Bounds on the spread of a π₁ hole in NHCHCHCHCHCHCHO

C₆H₇NO is the planar all-trans zigzag NH–CH–CH–CH–CH–CH–CH–O, numbered 1 to 8 in that order. Its chain bonds lie in the yz plane at ±30° to +y, with the even atoms towards +z, and all its angles are 120°, with the zigzag continued by the H on N1. It has N1–C2 = 1.28, C2–C3 = 1.46, C3–C4 = 1.36, C4–C5 = 1.45, C5–C6 = 1.36, C6–C7 = 1.47, C7–O8 = 1.22, N–H = 1.01 and C–H = 1.09 Å. Ĥ is the Coulomb Hamiltonian of 8 π electrons (50 more are frozen) in 8 orbitals: π₁² π₂² π₃² π₄² of Hartree–Fock (RHF) in cc-pVDZ, and the 4 virtual π combinations closest to the STO-3G space. Its rounded integrals define a finite-basis problem, not the continuum one. Energies are in eV, with totals counted from E(RHF) = −360.562 Eh. The Fock levels are π₁ −14.60 (43% on O8), π₂ −13.54 (28% on C2), π₃ −11.82 (25% on C5), π₄ −8.94, π₅ 3.16 (19% on C3), π₆ 6.24 (22% on C7), π₇ 9.02 (22% each on C2 and C7) and π₈ 10.75 (21% each on C4 and C5). Percentages are uncertified weights of orbitals on atoms and, below, of vectors in excitations i → a of the RHF determinant (only the largest are listed).

ψ is the lowest of 1764 ¹A′ states (in Cs). An electron is suddenly removed from π₁. Bound the probability F(t) that the ion is left less than t above ψ, from k Lanczos steps on the normalized hole state. Their diagonal and off-diagonal elements a_k and b_k are fixed by its first 2k energy moments (ψ comes from an untimed, verified diagonalization). Bounds are rounded outwards. Widths are taken from the printed bounds; other table entries, intermediate steps and diagnostics use unrounded values.

The π₁ spin orbital has occupation 0.9711, and its hole spreads over 2352 ²A″ states with mean a₁ = 15.424, against Koopmans' 14.60. The variance, b₁² = 3.438², is 29% π₁ π₄ → π₅, 6.5% π₃ π₄ → π₆ and 6.1% π₁ π₃ → π₅. By Cantelli, F(11) ≤ 3.438²/(3.438² + 4.424²) ≈ 0.377 and F(23) ≥ 7.576²/(3.438² + 7.576²) ≈ 0.829.

With a₂ = 22.833 and b₂ = 5.890, the orthonormal polynomials at t = 17 are p₁ = 1.576/3.438 = 0.4584 and p₂ = (−5.833×0.4584 − 3.438)/5.890 = −1.0377. So a line at 17 can hold at most 1/(1 + 0.4584² + 1.0377²) ≈ 0.438. It does so when the Lanczos matrix is extended to 3×3 with the diagonal element 17 − 5.890×0.4584/(−1.0377) ≈ 19.6, which gives the rounded weights 0.5148 at 12.9, 0.4372 at 17 and 0.0479 at 27.9. By the Chebyshev–Markov–Stieltjes inequalities, its weight below t, without and with that line, encloses the true one: F(17) is in [0.514, 0.953]. No gap is needed.

The chain goes on with (a, b) = (25.9, 8.4), (35.5, 8.3), …, and 32 steps take 200 ms. The table bounds F(t), and its last row the most that any cell of a fine partition of the energy axis can hold:
t | k = 1 | k = 2 | k = 4 | k = 8 | k = 16 | k = 32
11 | [0, 0.377] | [0, 0.151] | [0, 0.021] | [0, 0.003] | [0, 0.001] | [0, 0.001]
13 | [0, 0.669] | [0, 0.542] | [0, 0.432] | [0, 0.279] | [0, 0.083] | [0, 0.040]
14 | [0, 0.854] | [0, 0.853] | [0.142, 0.747] | [0.421, 0.674] | [0.575, 0.638] | [0.612, 0.628]
15 | [0, 0.986] | [0.086, 0.926] | [0.443, 0.789] | [0.566, 0.705] | [0.609, 0.657] | [0.622, 0.634]
16 | [0.027, 1] | [0.328, 0.942] | [0.553, 0.840] | [0.601, 0.761] | [0.618, 0.713] | [0.625, 0.676]
17 | [0.173, 1] | [0.514, 0.953] | [0.608, 0.903] | [0.623, 0.867] | [0.632, 0.839] | [0.651, 0.806]
19 | [0.519, 1] | [0.699, 0.973] | [0.724, 0.964] | [0.793, 0.953] | [0.826, 0.948] | [0.855, 0.939]
23 | [0.829, 1] | [0.836, 1] | [0.911, 0.981] | [0.929, 0.968] | [0.941, 0.958] | [0.947, 0.953]
any one line | ≤ 1 | ≤ 0.91 | ≤ 0.71 | ≤ 0.65 | ≤ 0.63 | ≤ 0.62

Diagonalization (uncertified) finds the main lines 0.61 at 13.31 (57% π₁ hole), 0.067 at 16.95 (17% π₁ π₄ → π₅), 0.044 at 17.33 (17% π₂ π₄ → π₅) and 0.064 at 17.99 (22% π₁ π₄ → π₅). The widest interval left, at t = 17, is 0.05 eV from the line at 16.95. By k = 32, at least 38% of the π₁ hole is provably outside its strongest line.

For each hole, the same bounds on F at a window's two ends bound the weight in it:
hole | occupation | a₁ | b₁ | k | heaviest Ritz line | window | weight in it
π₁ | 0.971 | 15.42 | 3.44 | 32 | 0.606 at 13.33 | 11 to 15 | [0.622, 0.634]
π₂ | 0.971 | 14.03 | 2.73 | 32 | 0.707 at 12.67 | 11 to 15 | [0.730, 0.737]
π₃ | 0.963 | 12.48 | 2.98 | 32 | 0.789 at 11.34 | 9 to 13 | [0.788, 0.793]
π₄ | 0.947 | 9.72 | 3.09 | 32 | 0.938 at 8.99 | 7 to 11 | [0.937, 0.938]